A relativistic kinetic energy with a linear-plus-quartic potential in three dimensions

(a) A particle in three dimensions has H = √(p² + M²) + V with M = 2 and V = 4r⁴ − r/4 (ħ = c = 1). Enclose its lowest energy E₀ with angular momentum ℓ = 3.
(b) As in (a), with V = 4r⁴ − r/2.
(c) As in (a), with V = 4r⁴ − 4r.

Bounds are rounded outwards (lower ones down, upper ones up), and Kato's constant is rounded down. Gaps and percentages come from the rounded numbers as printed.

(a) Writing ψ = r³Yf(r), with Y a spherical harmonic, makes f a radial function in 9 dimensions, on which |p| acts as it does there. As e^(−t|p|) preserves positivity, Barta's |p| ≥ (|p|φ)/φ holds for φ > 0. On the Poisson kernel b(b² + r²)^(−5), and on its integral over b, |p| acts as −∂/∂b. By Cauchy–Schwarz, √(p² + M²) ≥ k|p| + M√(1 − k²) for 0 ≤ k ≤ 1.

Kato's inequality has the constant 9π/8 > 7/2 here, so |p| ≥ (7/2)/r. With k = 12/13 and U = V + (12/13)((7/2)/r),
  r(U − 53/10) = 4r⁵ − r²/4 − 53r/10 + 42/13 = r(r − 3/4)²(4r² + 6r + 27/4) + (13/2)(r − 7/10)² + r/320 + 119/2600 ≥ 0
so E₀ ≥ 53/10 + 10/13 = 789/130 > 6.06.

φ = (9/16 + r²)^(−4) gives |p| ≥ 6/(9/16 + r²). With k = 12/13 and U = V + (12/13)(6/(9/16 + r²)),
  (16r² + 9)(U − 6) = 64r⁶ + 36r⁴ − 4r³ − 96r² − 9r/4 + 450/13 = (r − 3/4)²(64r⁴ + 96r³ + 144r² + 158r + 363/8) + (117/8)(r − 41/52)² ≥ 0
so E₀ ≥ 6 + 10/13 = 88/13 > 6.76.

φ = (121/144 + r²)^(−5) gives |p| ≥ (33/4 − 12r²/11)/(121/144 + r²). With k = 12/13 and U = V + (12/13)((33/4 − 12r²/11)/(121/144 + r²)),
  (144r² + 121)(U − 97/16) = 576r⁶ + 484r⁴ − 36r³ − 145575r²/143 − 121r/4 + 75515/208 = (r − 3/4)²(576r⁴ + 864r³ + 1456r² + 1662r + 75515/117) + 1046r²/99 + 941r/312 ≥ 0
so E₀ ≥ 97/16 + 10/13 = 1421/208 > 6.83.

Upper bound. The state f = e^(−a²r²/2) has ⟨H⟩ ≤ √(9a²/2 + 4) + 99/a⁴ − 32/(35√π·a), by concavity of the root. That is least near a = 2.86, and a = 3 gives E₀ ≤ √178/2 + 11/9 − 32/(105√π) < 7.73.

So 6.83 ≤ E₀ ≤ 7.73, a gap of 16% of the height above M + min V (5.58). Numerically (uncertified) E₀ ≈ 7.535. On the same scale the lower bounds 6.06, 6.76 and 6.83 miss it by 26%, 14% and 13%, and the upper by 3.5%.

(b) Kato's inequality has the constant 9π/8 > 7/2 here, so |p| ≥ (7/2)/r. With k = 12/13 and U = V + (12/13)((7/2)/r),
  r(U − 31/6) = 4r⁵ − r²/2 − 31r/6 + 42/13 = (r − 3/4)²(4r³ + 6r² + 27r/4 + 2573/576) + (1027/576)(r − 33/52)² ≥ 0
so E₀ ≥ 31/6 + 10/13 = 463/78 > 5.93.

φ = (9/16 + r²)^(−4) gives |p| ≥ 6/(9/16 + r²). With k = 12/13 and U = V + (12/13)(6/(9/16 + r²)),
  (16r² + 9)(U − 29/5) = 64r⁶ + 36r⁴ − 8r³ − 464r²/5 − 9r/2 + 2367/65 = (r − 3/4)²(64r⁴ + 96r³ + 144r² + 154r + 126/5) + 32(r − 5/6)² + r/120 + 17/936 ≥ 0
so E₀ ≥ 29/5 + 10/13 = 427/65 > 6.56.

φ = (1 + r²)^(−5) gives |p| ≥ (9 − r²)/(1 + r²). With k = 12/13 and U = V + (12/13)((9 − r²)/(1 + r²)),
  (r² + 1)(U − 93/16) = 4r⁶ + 4r⁴ − r³/2 − 1401r²/208 − r/2 + 519/208 = r(r − 3/4)²(4r³ + 6r² + 43r/4 + 49/4) + (4653/832)(r − 2/3)² + 55r/832 + 1/104 ≥ 0
so E₀ ≥ 93/16 + 10/13 = 1369/208 > 6.58.

Upper bound. The state f = e^(−a²r²/2) has ⟨H⟩ ≤ √(9a²/2 + 4) + 99/a⁴ − 64/(35√π·a), by concavity of the root. That is least near a = 2.84, and a = 3 gives E₀ ≤ √178/2 + 11/9 − 64/(105√π) < 7.55.

So 6.58 ≤ E₀ ≤ 7.55, a gap of 18% of the height above M + min V (5.47). Numerically (uncertified) E₀ ≈ 7.354. On the same scale the lower bounds 5.93, 6.56 and 6.58 miss it by 26%, 15% and 14%, and the upper by 3.6%.

(c) Kato's inequality has the constant 9π/8 > 7/2 here, so |p| ≥ (7/2)/r. With k = 12/13 and U = V + (12/13)((7/2)/r),
  r(U − 61/26) = 4r⁵ − 4r² − 61r/26 + 42/13 = (r − 5/6)²(4r³ + 20r²/3 + 25r/3 + 1345/312) + (2663/2808)(r − 1/2)² ≥ 0
so E₀ ≥ 61/26 + 10/13 = 81/26 > 3.11.

φ = (9/16 + r²)^(−4) gives |p| ≥ 6/(9/16 + r²). With k = 12/13 and U = V + (12/13)(6/(9/16 + r²)),
  (16r² + 9)(U − 35/12) = 64r⁶ + 36r⁴ − 64r³ − 140r²/3 − 36r + 3243/52 = r(r − 5/6)²(64r³ + 320r²/3 + 508r/3 + 3892/27) + (6155/81)(r − 9/10)² + 164r/243 + 53/65 ≥ 0
so E₀ ≥ 35/12 + 10/13 = 575/156 > 3.68.

φ = (49/64 + r²)^(−5) gives |p| ≥ (63/8 − 8r²/7)/(49/64 + r²). With k = 12/13 and U = V + (12/13)((63/8 − 8r²/7)/(49/64 + r²)),
  (64r² + 49)(U − 3) = 256r⁶ + 196r⁴ − 256r³ − 23616r²/91 − 196r + 4137/13 = r(r − 7/8)²(256r³ + 448r² + 784r + 773) + (89723/182)(r − 4/5)² + 27533r/29120 + 6191/2275 ≥ 0
so E₀ ≥ 3 + 10/13 = 49/13 > 3.76.

Upper bound. The state f = e^(−a²r²/2) has ⟨H⟩ ≤ √(9a²/2 + 4) + 99/a⁴ − 512/(35√π·a), by concavity of the root. That is least near a = 2.62, and a = 5/2 gives E₀ ≤ √514/4 + 1584/625 − 1024/(175√π) < 4.91.

So 3.76 ≤ E₀ ≤ 4.91, a gap of 25% of the height above M + min V (4.57). Numerically (uncertified) E₀ ≈ 4.677. On the same scale the lower bounds 3.11, 3.68 and 3.76 miss it by 34%, 22% and 20%, and the upper by 5.1%.